Barta's bound for the XXZ model on a triangulated polyhedron with 8 vertices

For 8 spins 1/2, H = Σ (−SᵢˣSⱼˣ − SᵢʸSⱼʸ + SᵢᶻSⱼᶻ) over 18 bonds: the path 1–2–…–8, 1–3, 1–5, 1–7, 2–7, 2–8, 3–5, 3–8, 4–6, 4–8, 5–7, 6–8. Bound the lowest energy E with total Sᶻ = 0, and the step from E to the lowest energy with Sᶻ = 1.

Bounds are rounded outwards (lower ones down, upper ones up) unless marked “about”. Errors and the step's range come from the printed bounds.

Every exchange element is −1/2, though the graph has odd loops, so E ≥ min Hψ/ψ for any ψ > 0 on the 70 configurations with 4 spins down. If a counts antiparallel bonds, ψ = 1 has Hψ/ψ = 4.5 − a. As a is at most 12 and averages 18×2×4×4/(8×7) = 72/7, −7.5 ≤ E ≤ −5.785.

Take ψ = tᵃ with t = 1.2. Exchanging an antiparallel bond's spins adds −½t^(the change in a) to the diagonal energy. The worst configuration at each a:
a | configurations | down spins of the worst | Hψ/ψ
12 | 16 | {2,3,5,6} | −1.5 − ½(2 + 8t⁻¹ + 2t⁻²) ≥ −6.528
11 | 24 | {1,2,3,6} | −1 − ½(5t + 2 + t⁻² + 3t⁻³) ≥ −6.216
10 | 8 | {2,3,4,5} | −0.5 − ½(3t² + 4t + 2t⁻¹ + t⁻²) ≥ −6.241
9 | 8 | {1,2,3,4} | −½(2t³ + 3t² + 2t + 2t⁻¹) ≥ −5.922
8 | 14 | {1,3,4,5} | 0.5 − ½(2t⁴ + 4t³ + 2t²) ≥ −6.470
So E ≥ −6.528. Raising t worsens the row a = 8, and lowering it a = 12. Numerically, those values of a hold 6.5% and 39% of the true state's weight.

For comparison, H is half the sum of the stars of 4 and 5 bonds around every site, with the minima −(4 + 2)/4 and −(5 + 2)/4, so E ≥ ½(−4×1.5 − 4×1.75) = −6.5.

The eigenvector certifies −6.18215 ≤ E ≤ −6.18214. Barta's and Rayleigh's bounds, each optimized, with parameters counted after symmetry and errors relative to that upper end:
  tᵃ (1 parameter): −6.518 (5.4%) and −6.1724 (0.16%)
  a factor per bond (4 parameters): −6.281 (1.6%) and −6.1811 (0.017%)
  + pairs at distance 2 (5 parameters): −6.262 (1.3%) and −6.18124 (0.015%)
Rayleigh's best t is about 1.222, and at its unrounded value Barta's bound is about −6.9.

With 3 spins down, such functions give [−5.596, −5.5257]. So by them alone the step lies between −5.596 + 6.18124 = 0.58524 and −5.5257 + 6.262 = 0.7363. That sector's eigenvector certifies [−5.52723, −5.52722], and the two eigenvectors narrow the difference to [0.65491, 0.65493].